Casimir bounds for Mn₁₀ as a 10-site fragment of the face-centred cubic lattice

All 10 sites are Mn³⁺ (s = 2). H = Σ J Sᵢ·Sⱼ over 17 bonds (model values, cm⁻¹):
J = 12 on the path 2–3–…–9, 1–3, 1–4, 3–5, 3–6, 4–6, 5–7, 5–8, 6–8, 7–10, 8–10
Bound E₀, the lowest of its 9,765,625 energies, by splitting H into solvable pieces.

Bounds are rounded outwards (lower ones down, upper ones up). Gaps, the slack and its shares come from the printed numbers.

If H is a sum of pieces, E₀ is at least the sum of their lowest eigenvalues. S(A) sums the spins on the sites A, so S(A)² = Σ s(s+1) + 2Σ Sᵢ·Sⱼ. Two such spins of sizes a and b, coupled to c (written a ⊗ b → c), have S(A)·S(B) = [c(c+1) − a(a+1) − b(b+1)]/2. Images are under the 4 symmetries generated by (5 6) and (1 10)(2 9)(3 8)(4 7).

Minimizing each bond, E₀ ≥ −17×12×2×(2 + 1) = −1224. That would need S₃·S(1,2,4,5,6) = −5×6 = −30, below its minimum −22.

A star is a site with some of its neighbours. A linear program shares the couplings among stars:
  6 S₃·S(1,2,4,5) ≥ −6×2×(8 + 1) = −108; likewise S₃·S(1,2,4,6), S₈·S(5,7,9,10) and S₈·S(6,7,9,10)
  12 S₄·S(1,5,6) ≥ −12×2×(6 + 1) = −168; likewise S₇·S(5,6,10)
  6 S₅·S(3,6,8) ≥ −6×2×(6 + 1) = −84; likewise S₆·S(3,5,8)
Pairs in several pieces get their full J: 2×6 = 12 on 1–3, 2–3, 3–4, 3–5, 5–6 (and pairs equivalent by symmetry). So E₀ ≥ −4×108 − 2×168 − 2×84 = −936. No weights do better: ⟨Sᵢ·Sⱼ⟩ = −4 on 1–3, 3–4, 3–5, 3–6, 4–5, 4–6, 5–7, 5–8, 6–7, 6–8, 7–8, 8–10; −6 on 1–4, 2–3, 5–6, 7–10, 8–9 obeys all such inequalities at this energy. But it makes S(3,4,5,6)² = 24 + 2×(−5×4 − 6) = −28, below its minimum 0.

Adding triangles and tetrahedra:
  6 S₃·S(1,2,5,6) ≥ −6×2×(8 + 1) = −108; likewise S₈·S(5,6,9,10)
  3 S(3,4,5,6)² ≥ 0; likewise S(5,6,7,8)²
  6 S₄·S(1,5,6) ≥ −6×2×(6 + 1) = −84; likewise S₇·S(5,6,10)
  3 S(1,3,4)² ≥ 0; likewise S(7,8,10)²
  6 S₂·S₃ ≥ −6×2×(2 + 1) = −36; likewise S₈·S₉
Pairs in several pieces get their full J: 2×6 = 12 on 1–3, 1–4, 2–3, 3–4, 3–5, 4–5, 5–6 (and pairs equivalent by symmetry). Subtract the squares' s(s+1) terms, 42×6 = 252. So E₀ ≥ −2×108 − 2×84 − 2×36 − 252 = −708. Bicliques such as S(5,6)·S(3,4,7,8) gain nothing.

S(A)², S(B)² and S(A)·S(B) commute, so mixed pieces are solvable too, bonded or not:
  12 S₃·S(1,2,4,5,6) + 2 S(1,2,4,5,6)² is least at 2 ⊗ 6 → 4: 12×(−14) + 2×42 = −84 [2 images]
  −4 S₂·S(1,4,5,6) + S(1,4,5,6)² is least at 2 ⊗ 4 → 6: −4×8 + 20 = −12 [2 images]
  6 S₄·S(1,5,6) ≥ −6×2×(6 + 1) = −84; likewise S₇·S(5,6,10)
  −6 S₁·S₅ ≥ −6×2×2 = −24; likewise S₁·S₆, S₅·S₁₀ and S₆·S₁₀
Pairs in several pieces get their full J: 4 − 4 = 0 on 1–2, 2–4, 2–5; 6 + 4 + 2 = 12 on 1–4, 4–5; 4 + 2 − 6 = 0 on 1–5; 2×4 + 2×2 = 12 on 5–6 (and pairs equivalent by symmetry). Subtract the squares' s(s+1) terms, 28×6 = 168. So E₀ ≥ −2×84 − 2×12 − 2×84 − 4×24 − 168 = −624.

Any state's mean energy bounds E₀ from above. A collinear state with 3, 4, 7, 8 down frustrates 3–4, 5–6, 7–8 and gives −14×48 + 3×48 = −528. In a coupled state Sᵢ acts as gᵢS(A) (projection theorem), with g = 1 at first. Joining A to B adds the energy K times the product S(A)·S(B), where K = Σ J gᵢgⱼ over the bonds between them:
  Align S(1,2,5,6) to 8: g = 1/4, inner bonds 12×4 = 48.
  Align S(3,4) to 4: g = 1/2, inner bonds 12×4 = 48.
  S(1,2,5,6) with S(3,4), 8 ⊗ 4 → 4: product (20 − 72 − 20)/2 = −36, K = 7×12×(1/4)×(1/2) = 10.5, energy −378; g scales by (72 − 36)/20 = 9/5 and −4/5.
  S(1…6) with S₁₀, 4 ⊗ 2 → 6: product (42 − 20 − 6)/2 = 8, K = 0, energy 0; g scales by (20 + 8)/42 = 2/3 and 1/3.
  S(1…6,10) with S₇, 6 ⊗ 2 → 4: product (20 − 42 − 6)/2 = −14, K = 2×12×(3/10) + 12×(1/3) = 11.2, energy −156.8; g scales by (42 − 14)/20 = 7/5 and −2/5.
  S(1…7,10) with S₉, 4 ⊗ 2 → 6: product (42 − 20 − 6)/2 = 8, K = 0, energy 0; g scales by (20 + 8)/42 = 2/3 and 1/3.
  S(1…7,9,10) with S₈, 6 ⊗ 2 → 4: product (20 − 42 − 6)/2 = −14, K = 2×12×(7/25) + 12×(−4/15) + 12×(1/3) + 12×(14/45) = 844/75, energy −11816/75.
So E₀ ≤ 2×48 − 378 − 156.8 − 11816/75 = −44726/75, with S = 4.

method | certified E₀ | relative gap to −611.35
17 bonds | ≥ −1224.00 | 100%
+ 128 stars | ≥ −936.00 | 53%
+ 12 triangles and tetrahedra | ≥ −708.00 | 16%
+ 21 bicliques | ≥ −708.00 | 16%
10 pieces as above | ≥ −624.00 | 2.1%
SDP, ⟨O†O⟩ ≥ 0 for O linear in the spins (21 moments, <0.1 s) | ≥ −792.01 | 30%
SDP, O quadratic (408 moments, 0.3 s) | ≥ −612.29 | 0.15%
collinear | ≤ −528.00 | 14%
coupled | ≤ −596.34 | 2.5%
matrix-product state (80 multiplets kept, S = 4, 4 s) | ≤ −611.35 | 0

Uncertified ⟨Sᵢ·Sⱼ⟩, averaged over images, in the matrix-product state (coupled state in brackets): −4.37 (−4.43) on 1–3, −4.80 (−4.58) on 1–4, −4.79 (−4.58) on 2–3, 3.72 (3.87) on 3–4, −4.17 (−4.21) on 3–5, −4.45 (−4.35) on 4–5, 4.00 (4.00) on 5–6. The last split's slack, −611.35 + 624 = 12.65, divides among its pieces by how far their means in that state (from unrounded correlations) exceed their minima:
piece | mean | minimum | share with images
6 S₄·S(1,5,6) | −82.24 | −84 | 28%
12 S₃·S(1,2,4,5,6) + 2 S(1,2,4,5,6)² | −82.33 | −84 | 26%
−4 S₂·S(1,4,5,6) + S(1,4,5,6)² | −10.49 | −12 | 24%
−6 S₁·S₅ | −23.31 | −24 | 22%